Ising model on the ABC-stacked triangular lattice, with J₁, J₂, J₃ and Y

The infinite ABC-stacked triangular lattice consists of the integer points (x, y, z) with x − y ≡ z mod 3, with metric R² = x² + xy + y² + 4z². Each site has a spin σ = ±1, and H = Σ J σᵢσⱼ + Σ Y σᵢσⱼσₖσₗ, counting each pair once, with couplings labelled by symmetry class. Y acts on every image of the rhombus (2,−1,0), (0,0,0), (3,0,0), (1,1,0) (3 per site).

class | R² | example | pairs per site
1 | 3 | (0,0,0) to (1,1,0) | 3
2 | 5 | (0,0,0) to (1,0,1) | 3
3 | 8 | (0,0,0) to (0,2,1) | 3

Bound the ground-state energy per site, E₀, for (J₁, J₂, J₃, Y) = (3, −1, 1, 1), (4, 1, −1, 1), (5, 1, 1, 1) and (20, 11, 1, 2).

With spatial averages C = ⟨σᵢσⱼ⟩ and U = ⟨σᵢσⱼσₖσₗ⟩, the energy per site is E = 3J₁C₁ + 3J₂C₂ + 3J₃C₃ + 3YU. An inequality that holds in every state of a small cluster can be averaged over all the cluster's symmetry images. That makes it a linear constraint on these moments in any configuration, periodic or not. Below, a, b, c, … are the values on a cluster's sites, in order, and brackets give the classes of their pairs. Each step adds a constraint that the last optimum violates, and minimizes E again. The steps were picked from a wider search, with the final certificate known.

For (3, −1, 1, 1), E = 9C₁ − 3C₂ + 3C₃ + 3U. Term by term, E ≥ −18 at the moments (C₁, C₂, C₃, U) = (−1, 1, −1, −1).
On the equilateral triangle a (2,−1,0), b (0,0,0), c (1,1,0) [all pairs in class 1], ⟨(a+b+c)²⟩ = 3 + 6C₁ ≥ 1, as the sum is odd, so L₁ = 1 + 3C₁ ≥ 0. It was −2 at the last optimum; now linear programming gives E ≥ −12 at (−1/3, 1, −1, −1).
On the right triangle a (0,0,0), b (1,1,0), c (0,2,1) [ab in class 1; bc in 2; ac in 3], (a−b+c)² ≥ 1 gives L₂ = 1 − C₁ − C₂ + C₃ ≥ 0. It was −2/3; now E ≥ −10 at (−1/3, 1, −1/3, −1).
On (0,0,0), (1,1,0), (1,0,1) [ab in 1; ac, bc in 2], (a+b−c)² ≥ 1 gives L₃ = 1 + C₁ − 2C₂ ≥ 0. It was −4/3, but (−1/3, 1/3, −1, −1) still reaches −10.
On the rhombus a (2,−1,0), b (0,0,0), c (3,0,0), d (1,1,0), add these lines, whose means follow the arrows:
  ab + ac + bd + cd → 4C₁
  2abcd → 2U
Over 2⁴ states the least sum is −2, so L₄ = 1 + 2C₁ + U ≥ 0. It was −2/3; now E ≥ −8 at (−1/3, 1/3, −1, −1/3).
On a (2,−1,0), b (0,0,0), c (3,0,0), d (1,1,0), e (1,0,1), add:
  ab + ac + ad + bd + cd → 5C₁
  −be → −C₂
  ce → C₃
  abcd → U
Over 2⁵ states the least sum is −2, so L₅ = 2 + 5C₁ − C₂ + C₃ + U ≥ 0. It was −4/3; now E ≥ −6 at (0, 1/2, −1/2, −1).
The certificate is E + 6 = L₂ + 2L₅ + (1 + U), in which no term is negative. From above, a search of periodic cells suggests σ = −1 only at (0,0,0), (3,0,0), (0,1,2), (1,1,3), with periods (4,−2,0), (2,2,0), (2,0,2) (8-site cell). Per cell 12 of 24, 12 of 24 and 24 of 24 pairs are antiparallel, and the moments are (0, 0, −1, −1), so E₀ = −6.
Relative to the ordering energy (a uniformly random configuration’s energy minus this one’s), 6, the gap went 200%, 100%, 67%, 67%, 33%, 0, and dropping one constraint reopens it to 11% (L₂) or 33% (L₅). The simpler choice of σ = −1 only where x + z ≡ 0 mod 2 (2-site cell) has moments (−1/3, 1/3, −1, 1), so the certificate's nonzero term is 1 + U = 2, and it lies 2 above the lower bound.

For (4, 1, −1, 1), E = 12C₁ + 3C₂ − 3C₃ + 3U. With L₁ to L₅, E ≥ −11 at (−1/3, −1, 1, −1/3).
On the sites of L₂, (b+c−a)² ≥ 1 gives L₆ = 1 − C₁ + C₂ − C₃ ≥ 0. It was −2/3; now E ≥ −9 at (−1/3, −1, 1/3, −1/3).
On the sites of L₃, (a+b+c)² ≥ 1 gives L₇ = 1 + C₁ + 2C₂ ≥ 0. It was −4/3, but (−1/3, −1/3, 1, −1/3) still reaches −9.
On the sites of L₅, add:
  ab + ac + ad + bd + cd → 5C₁
  be → C₂
  −ce → −C₃
  abcd → U
Over 2⁵ states the least sum is −2, so L₈ = 2 + 5C₁ + C₂ − C₃ + U ≥ 0. It was −4/3; now E ≥ −6 at (0, −1/2, 1/2, −1).
The certificate is E + 6 = (1/2)L₆ + (5/2)L₈ + (1/2)(1 + U). Take σ = +1 only at (0,0,0), with periods (2,0,−1), (2,−2,1), (0,2,1) (4-site cell). Per cell 6 of 12, 6 of 12 and 0 of 12 pairs are antiparallel, and the moments are (0, 0, 1, −1), so E₀ = −6.
Relative to the ordering energy, 6, the gap went 83%, 50%, 50%, 0, and dropping one constraint reopens it to 5.6% (L₆) or 50% (L₈). The simpler choice of σ = −1 only where y ≡ 0 mod 2 (2-site cell) has moments (−1/3, −1/3, 1, 1), so the certificate's nonzero term is 1 + U = 2, and it lies (1/2)·2 = 1 above the lower bound.

For (5, 1, 1, 1), E = 15C₁ + 3C₂ + 3C₃ + 3U. With L₁ to L₈, E ≥ −60/7 at (−1/7, −3/7, −1, −5/7).
On the sites of L₂, (a+b+c)² ≥ 1 gives L₉ = 1 + C₁ + C₂ + C₃ ≥ 0. It was −4/7; now E ≥ −8 at (−1/3, −1/3, −1/3, −1/3).
On a (0,0,0), b (1,1,0), c (−1,2,0), d (1,0,1), e (0,2,1) [ab, ac, bc, de in 1; ad, bd, be, ce in 2; ae, cd in 3], ⟨(a+b+c+d+e)²⟩ = 5 + 8C₁ + 8C₂ + 4C₃ ≥ 1, so L₁₀ = 1 + 2C₁ + 2C₂ + C₃ ≥ 0. It was −2/3; now E ≥ −20/3 at (−1/3, −1/9, −1/9, −1/3).
The certificate is E + 20/3 = (4/3)L₄ + (4/3)L₅ + (1/3)L₈ + 2L₁₀. Take σ = −1 only where 2x + z ≡ 0, 1, 4 mod 6 (6-site cell). Per cell 12 of 18, 10 of 18 and 10 of 18 pairs are antiparallel, which matches the optimum, so E₀ = −20/3.
Relative to the ordering energy, 20/3, the gap went 29%, 20%, 0, and dropping one constraint reopens it to 8.0% (L₄), 20% (L₅) or 20% (L₁₀). Dropping just L₈ costs nothing. For general couplings the multipliers are (2J₂ + 2J₃ + 15Y − 3J₁)/3 on L₄, (3J₁ − 5J₂ + 4J₃ − 6Y)/6 on L₅, (3J₁ + J₂ − 8J₃ − 6Y)/6 on L₈ and J₂ + J₃ on L₁₀. Varying J₂ alone, the proof holds for −1 ≤ J₂ ≤ 13/5. Below −1 the structure is beaten by σ = −1 only where x + z ≡ 0 mod 2 (2-site cell), with moments (−1/3, 1/3, −1, 1).

For (20, 11, 1, 2), E = 60C₁ + 33C₂ + 3C₃ + 6U. With L₁ to L₁₀, E ≥ −28 at (−1/3, −1/3, 1/3, 1/3).
The certificate is E + 28 = (5/2)L₁ + (9/2)L₇ + 6L₈ + 9L₁₀. Take σ = −1 only where y + 2z ≡ 0, 1 mod 4 (4-site cell). Per cell 8 of 12, 8 of 12 and 4 of 12 pairs are antiparallel, which matches the optimum, so E₀ = −28.
Relative to the ordering energy, 28, dropping one constraint reopens the gap to 3.2% (L₁), 7.1% (L₇), 14% (L₈) or 21% (L₁₀). For general couplings the multipliers are (2J₁ − J₂ − 2J₃ − 11Y)/2 on L₁, (3J₂ − 6J₃ − 9Y)/2 on L₇, 3Y on L₈ and 3J₃ + 3Y on L₁₀. Varying J₂ alone, the proof holds for 8 ≤ J₂ ≤ 16. Below 8 the structure is beaten by σ = −1 only where 2x + z ≡ 0, 1, 4 mod 6 (6-site cell), with moments (−1/3, −1/9, −1/9, −1/3).

The searches whose results were kept took 0.8 s.